Which solvable potential comes closest to a sum of two powers?

In the continuum in three dimensions, H = −∇² + V(r) (ħ = 1, mass ½), with V(r) = r − 4/r. With n radial nodes, bound the levels (n = 0, ℓ = 1), (n = 1, ℓ = 0), (n = 0, ℓ = 2) and (n = 2, ℓ = 0) by pointwise comparison with solvable potentials. Errors, in brackets, are relative to the kinetic energy.

Bounds are rounded outwards (lower ones down, upper ones up). Errors and the gap come from the printed numbers.

Let U be V plus the centrifugal term. If U − W ≥ c everywhere, min–max puts each level above c plus W's level, and U − W ≤ c puts it below. Each c is proved in interval arithmetic, for rounded parameters. Only some of the forms tried are listed. On each side the last is the best, leaving aside any that barely improves on a simpler one. Errors are measured from the middle of the node count's interval.

For n = 0, ℓ = 1, U = r − 4/r + 2/r², and a validated node count gives 0.8744 < E < 0.8745, with a kinetic energy near 2.30.
- The Coulomb form, W = s(s − 1)/r² − b/r, has the level −b²/(2n + 2s)². With s = 2 and b = 5.89: W = 2/r² − 5.89/r and U − W ≥ 2.749, tightest at r ≈ 1.4. Adding −(5.89/4)² ≈ −2.168 gives E ≥ 0.58 (13%).
- The Pöschl–Teller form, W = α²s(s − 1)/sinh²(αr) − α²b(b + 1) sech²(αr), has the level −α²(b − s − 2n)² if b > s + 2n. With α = 0.56, s = 1.49 and b = 3.65: W = 0.22895936/sinh²(0.56r) − 5.322576 sech²(0.56r) and U − W ≥ 2.229, tightest at r ≈ 0.73 and 2.0. Adding −(0.56·2.16)² ≈ −1.463 gives E ≥ 0.76 (5.0%).
- From below, the search found no gain from moving s away from 2 in the Coulomb form.
- The oscillator form, W = s(s − 1)/r² + b²r², has the level b(4n + 2s + 1). With s = 2 and b = 0.8: W = 2/r² + 0.64r² and U − W ≤ −2.494, tightest at r ≈ 1.8. Adding 0.8·5 ≈ 4.000 gives E ≤ 1.51 (28%).
- The trigonometric Rosen–Morse form, W = s(s − 1)α²/sin²(αr) − bα cot(αr), has the level −b²/(2n + 2s)² + α²(n + s)² inside a wall at π/α. With α = 0.57, s = 2.1 and b = 5.04: W = 0.750519/sin²(0.57r) − 2.8728 cot(0.57r) and U − W ≤ 0.912, tightest at r ≈ 0.78 and 2.0. Adding 1.197² − (5.04/4.2)² ≈ −0.0072 gives E ≤ 0.905 (1.3%).
- From above, the search found no gain from moving s away from 2 in the oscillator form.
The gap is 6.3%. This is how far the two best curves lie from U:
r | 0.54 | 0.95 | 1.5 | 2.2 | 3.1
probability inside r | 2% | 15% | 49% | 84% | 98%
Pöschl–Teller, below | 0.198 | 0.050 | 0.055 | 0.012 | 0.380
trigonometric Rosen–Morse, above | 0.061 | 0.005 | 0.010 | 0.006 | 0.245

For n = 1, ℓ = 0, U = r − 4/r, and a validated node count gives 1.286 < E < 1.287, with a kinetic energy near 2.61.
- Pöschl–Teller, with α = 1.2, s = 0.61 and b = 3.04: W = −0.342576/sinh²(1.2r) − 17.685504 sech²(1.2r) and U − W ≥ 0.512, tightest at r ≈ 0.12 and 1.8. Adding −(1.2·0.43)² ≈ −0.266 gives E ≥ 0.24 (40%).
- Coulomb, with s = 1 and b = 5.85: W = −5.85/r and U − W ≥ 2.72, tightest at r ≈ 1.4. Adding −(5.85/4)² ≈ −2.139 gives E ≥ 0.58 (27%).
- Oscillator, with s = 1 and b = 0.586: W = 0.343396r² and U − W ≤ −1.243, tightest at r ≈ 2.4. Adding 0.586·7 ≈ 4.102 gives E ≤ 2.86 (60%).
- Trigonometric Rosen–Morse, with α = 0.64, s = 1.03 and b = 4.3: W = 0.01265664/sin²(0.64r) − 2.752 cot(0.64r) and U − W ≤ 0.822, tightest at r ≈ 0.22 and 2.3. Adding 1.2992² − (4.3/4.06)² ≈ 0.566 gives E ≤ 1.39 (4.0%).

For n = 0, ℓ = 2, U = r − 4/r + 6/r², and a validated node count gives 2.5220 < E < 2.5221, with a kinetic energy near 2.12.
- Coulomb, with s = 3 and b = 8.54: W = 6/r² − 8.54/r and U − W ≥ 4.261, tightest at r ≈ 2.1. Adding −(8.54/6)² ≈ −2.026 gives E ≥ 2.23 (14%).
- Pöschl–Teller, with α = 0.29, s = 2.4 and b = 7.96: W = 0.282576/sinh²(0.29r) − 5.99814656 sech²(0.29r) and U − W ≥ 5.0889, tightest at r ≈ 1.4 and 3.0. Adding −(0.29·5.56)² ≈ −2.5998 gives E ≥ 2.489 (1.6%).
- Oscillator, with s = 3 and b = 0.582: W = 6/r² + 0.338724r² and U − W ≤ −1.215, tightest at r ≈ 2.5. Adding 0.582·7 ≈ 4.074 gives E ≤ 2.86 (16%).
- Trigonometric Rosen–Morse, with α = 0.41, s = 3.35 and b = 7.63: W = 1.32336725/sin²(0.41r) − 3.1283 cot(0.41r) and U − W ≤ 1.9538, tightest at r ≈ 1.4 and 2.9. Adding 1.3735² − (7.63/6.7)² ≈ 0.5896 gives E ≤ 2.544 (1.0%).

For n = 2, ℓ = 0, U = r − 4/r, and a validated node count gives 3.424 < E < 3.425, with a kinetic energy near 2.65.
- Pöschl–Teller, with α = 0.75, s = 0.59 and b = 5.35: W = −0.13606875/sinh²(0.75r) − 19.10953125 sech²(0.75r) and U − W ≥ 2.488, tightest at r ≈ 0.12 and 2.9. Adding −(0.75·0.76)² ≈ −0.325 gives E ≥ 2.16 (48%).
- Coulomb, with s = 1 and b = 8.45: W = −8.45/r and U − W ≥ 4.219, tightest at r ≈ 2.1. Adding −(8.45/6)² ≈ −1.983 gives E ≥ 2.23 (45%).
- Oscillator, with s = 1 and b = 0.427: W = 0.182329r² and U − W ≤ 0.126, tightest at r ≈ 3.6. Adding 0.427·11 ≈ 4.697 gives E ≤ 4.83 (53%).
- Trigonometric Rosen–Morse, with α = 0.5, s = 1.11 and b = 4.92: W = 0.030525/sin²(0.5r) − 2.46 cot(0.5r) and U − W ≤ 1.884, tightest at r ≈ 0.28 and 3.6. Adding 1.555² − (4.92/6.22)² ≈ 1.792 gives E ≤ 3.68 (9.6%).

By these comparisons, the step from (n = 0, ℓ = 1) up to (n = 1, ℓ = 0) is between −0.33 and 0.63, which leaves their order open.